Ground-state bootstrap of coupled anharmonic modes

On the whole of ℝ³, with ħ = 1, H = ½(p_x² + p_y² + p_z²) + V and
  V = x² + 0.5x⁴ − 0.5y² + 0.5y⁴ + 0.5z⁴ + 0.1xyz + 0.25xz.
Bound the ground energy E₀ on both sides.

Bounds, including derived ones, are rounded outwards (lower ones down, upper ones up). Widths, growth factors and percentages come from the printed numbers.

The ground state is invariant under (x, z) → (−x, −z). The partial derivatives of V are
  V_x = 2x³ + 0.1yz + 2x + 0.25z
  V_y = 2y³ + 0.1xz − y
  V_z = 2z³ + 0.1xy + 0.25x
Stationarity, ⟨[H, O]⟩ = 0, gives
  O = xp_x: ⟨p_x²⟩ = 2⟨x⁴⟩ + 0.1⟨xyz⟩ + 2⟨x²⟩ + 0.25⟨xz⟩
  O = yp_y: ⟨p_y²⟩ = 2⟨y⁴⟩ + 0.1⟨xyz⟩ − ⟨y²⟩
  O = zp_z: ⟨p_z²⟩ = 2⟨z⁴⟩ + 0.1⟨xyz⟩ + 0.25⟨xz⟩
  O = p_y: 2⟨y³⟩ + 0.1⟨xz⟩ − ⟨y⟩ = 0
  O = xp_z − zp_x: −2⟨x³z⟩ + 2⟨xz³⟩ + 0.1⟨x²y⟩ − 0.1⟨yz²⟩ + 0.25⟨x²⟩ − 2⟨xz⟩ − 0.25⟨z²⟩ = 0
So E₀ = ⟨ε⟩, with ε = 1.5x⁴ + 1.5y⁴ + 1.5z⁴ + 0.25xyz + 2x² + 0.5xz − y².

Every state has ⟨O†O⟩ ≥ 0, and the ground state also has ⟨O†[H, O]⟩ ≥ 0, as O cannot lower its energy. For O = ∂_x + W, with a polynomial W, these are ⟨P⟩ ≥ 0 and ⟨N⟩ ≥ 0, where
  P = xV_x + W² − W_x, N = ½V_xx − 2WV_x + 0.5|∇W|², and likewise in the other variables.

From below:
  O = ∂_x + 1.6x + 0.1z: P₁ = 2x⁴ + 0.1xyz + 4.56x² + 0.57xz + 0.01z² − 1.6
  O = ∂_y + 0.7y: P₂ = 2y⁴ + 0.1xyz − 0.51y² − 0.7
  O = ∂_z + 0.1x + z: P₃ = 2z⁴ + 0.1xyz + 0.01x² + 0.45xz + z² − 1
  ε − 0.5P₁ − 0.5P₂ − 0.5P₃ = 0.5x⁴ + 0.5y⁴ + 0.5z⁴ + 0.1xyz − 0.285x² − 0.01xz − 0.745y² − 0.505z² + 1.65
This equals 1.15 + Σ vᵀGv, where the positive pivots of G's Gaussian elimination show that it is a sum of squares:
  v = (z², y², xz, x², 1), G = [0.5, −0.0235, 0, −0.01, −0.2525; −0.0235, 0.5, 0, 0, −0.3725; 0, 0, 0.02, 0, −0.005; −0.01, 0, 0, 0.5, −0.171; −0.2525, −0.3725, −0.005, −0.171, 0.5], pivots ≈ 0.50, 0.50, 0.020, 0.50, 0.013
  v = (yz, x), G = [0.047, 0.05; 0.05, 0.057], pivots ≈ 0.047, 0.0038
Hence E₀ ≥ 1.15.

From above:
  O = ∂_x + 2.1x: N₄ = −8.4x⁴ − 0.42xyz − 5.4x² − 1.05xz + 3.205
  O = ∂_y + 2.3y: N₅ = −9.2y⁴ − 0.46xyz + 7.6y² + 2.145
  O = ∂_z + 2.1z: N₆ = −8.4z⁴ − 0.42xyz − 1.05xz + 3z² + 2.205
  −ε − 0.27N₄ − 0.19N₅ − 0.24N₆ + 0.01V_y = 0.768x⁴ + 0.248y⁴ + 0.516z⁴ + 0.0516xyz + 0.02y³ − 0.542x² + 0.0365xz − 0.444y² − 0.72z² − 0.01y − 1.8021
This equals −2.4 + vᵀGv:
  v = (z², y², xz, x², y, 1), G = [0.516, 0, 0, −0.04, 0, −0.36; 0, 0.248, 0, 0, 0.01, −0.23; 0, 0, 0.08, 0, 0.0258, 0.01825; −0.04, 0, 0, 0.768, 0, −0.271; 0, 0.01, 0.0258, 0, 0.016, −0.005; −0.36, −0.23, 0.01825, −0.271, −0.005, 0.5979], pivots ≈ 0.52, 0.25, 0.080, 0.76, 0.0073, 0.012
Hence E₀ ≤ 2.4.

Give weight 1 to x, y and z and weight 2 to each momentum. Both conditions, for all O up to a total weight, and stationarity, for products of two such O, form a semidefinite program in the moments. Its least and greatest ⟨H⟩ bound E₀, and its duals are checked exactly. The width between the bounds is relative to the zero-point energy, E₀ − min V ≈ 1.82.

constraints | free moments | lower | upper | width | seconds
⟨V⟩ with position moments only | 18 | −0.1254 | none | — | 0.02
weight 2, without ⟨O†[H, O]⟩ ≥ 0 | 16 | 1.20 | none | — | 0.03
weight 2 (13 operators) | 24 | 1.20 | 2.36 | 0.64 | 0.05
weight 3 (32 operators) | 68 | 1.6894 | 1.769 | 0.044 | 0.3
weight 4 (71 operators) | 135 | 1.695913 | 1.6979 | 0.0011 | 4
weight 5 (140 operators) | 274 | 1.69594928 | 1.6959547 | 3.0×10⁻⁶ | 53

Trial states give E₀ ≤ 1.6980 (Hartree product) and E₀ ≤ 1.69594943 (24 oscillator states a variable). The bootstrap's upper bound passes the first at weight 4.

With constraints left out at weight 3, each bound's distance from the opposite end of the best interval, [1.69594928, 1.69594943], grows by the factor in brackets:

restriction | lower | upper
momenta appear in no product | 1.683 (×2.0) | 2.34 (×8.8)
no O above weight 2 mixes variables | 1.6894 (×1.0) | 1.771 (×1.0)
no O above weight 2 mixes three variables | 1.6894 (×1.0) | 1.769 (×1.0)
no O of weight 3 acts on x | 1.611 (×13) | 1.90 (×2.8)
no O of weight 3 acts on y | 1.43 (×41) | 2.00 (×4.2)

The same constraints bound other means. The further columns are uncertified.

mean of | certified at weight 3 | a loose optimum at weight 2, without ⟨O†[H, O]⟩ ≥ 0 | Hartree product state
y | [−0.06, 0.06] | 0.00088 | 0 within 10⁻⁴
x² | [0.2647, 0.2689] | 0.3112 | 0.27
y² | [0.412, 0.481] | 0.73 | 0.45
z² | [0.347, 0.370] | 0.50 | 0.36
x²y² | [0.109, 0.141] | 0.23 | 0.12
y²z² | [0.143, 0.204] | 0.37 | 0.16
xz | [−0.0185, −0.0115] | −0.030 | 0 within 10⁻⁴
x⁴ | [0.2028, 0.2106] | 0.09687 | 0.20
p_x² | [0.9392, 0.9474] | 0.81 | 0.94

The loose optimum has ⟨x⁴⟩/⟨x²⟩² = 1.00, as if |x| took a single value, while the true ratio is in [2.80, 3.01]. The covariance of x² and y² is in [−0.021, 0.032], which leaves its sign open. A Gaussian with variances 0.26, 0.41 and 0.35 gives E₀ ≤ 1.7351, above the best upper bound by 2.2% of the zero-point energy.